A bound from hypervirial identities for a linear-plus-quartic potential in five dimensions

(a) A particle in five dimensions has H = −∇² + V with V = r⁴ + r/2 (ħ²/2m = 1). E₀ is its lowest energy with angular momentum ℓ = 2. Bound E₀ from below using only the relations between the moments of an eigenstate.
(b) As in (a), with V = 4r⁴ + r/2.

Bounds are rounded outwards (lower ones down, upper ones up). Gaps and percentages come from the rounded numbers as printed.

(a) Writing ψ = r²Yf(r), with Y a spherical harmonic, makes f a radial function in 9 dimensions, with ∇²f = f″ + 8f′/r and weight r⁸.

In an eigenstate the commutator of H with rⁿ⁺¹ d/dr averages to zero. Eliminating f′² by the equation of motion leaves E⟨rⁿ⟩ = ⟨rⁿV + rⁿ⁺¹V′/(2n + 2)⟩ − (n(n − 7)(n + 7)/(4(n + 1)))⟨rⁿ⁻²⟩. A combination of these reads E⟨w⟩ = ⟨wU⟩, and if its weight w(r) is positive then E ≥ inf U.

Here
  n = 1: E⟨r⟩ = ⟨2r⁵ + 5r²/8 + 6/r⟩
The weight w = r gives wU = 2r⁵ + 5r²/8 + 6/r, and
  r²(U − 8) = 2r⁶ + 5r³/8 − 8r² + 6 = r(r − 1)²(2r³ + 4r² + 6r + 69/8) + (13/4)(r − 69/52)² + 231/832 ≥ 0
so E₀ ≥ 8.

Upper bound. The mean energy of any trial state is at least E₀. The state f = e^(−a²r²/2) has ⟨rⁿ⁺²⟩/⟨rⁿ⟩ = (n + 9)/(2a²) and ⟨r⟩ = 128/(35√π·a), and kinetic energy 9a²/2. So ⟨H⟩ = 9a²/2 + 99/(4a⁴) + 64/(35√π·a), which has a minimum near a = 1.50, and a = 3/2 gives E₀ ≤ 81/8 + 44/9 + 128/(105√π) < 15.702.

So 8.000 ≤ E₀ ≤ 15.702, a gap of 49% of the height above the bottom of the well. Numerically (uncertified) E₀ ≈ 15.6205. On the same scale the lower bound misses it by 49%, and the upper by 0.52%.

(b) Here
  n = 0: E = ⟨12r⁴ + 3r/4⟩
  n = 1: E⟨r⟩ = ⟨8r⁵ + 5r²/8 + 6/r⟩
The weight w = r + 1/5 gives wU = 8r⁵ + 12r⁴/5 + 5r²/8 + 3r/20 + 6/r, and
  r(5r + 1)(U − 11) = 40r⁶ + 12r⁵ + 25r³/8 − 217r²/4 − 11r + 30 = (r − 4/5)²(40r⁴ + 76r³ + 11775r²/128 + 100r + 375/8) + 513r⁴/128 + 669r³/400 ≥ 0
so E₀ ≥ 11.

Upper bound. The state f = e^(−a²r²/2) has ⟨rⁿ⁺²⟩/⟨rⁿ⟩ = (n + 9)/(2a²) and ⟨r⟩ = 128/(35√π·a), and kinetic energy 9a²/2. So ⟨H⟩ = 9a²/2 + 99/a⁴ + 64/(35√π·a), which has a minimum near a = 1.88, and a = 11/6 gives E₀ ≤ 121/8 + 11664/1331 + 384/(385√π) < 24.46.

So 11.00 ≤ E₀ ≤ 24.46, a gap of 56% of the height above the bottom of the well. Numerically (uncertified) E₀ ≈ 24.244. On the same scale the lower bound misses it by 55%, and the upper by 0.89%.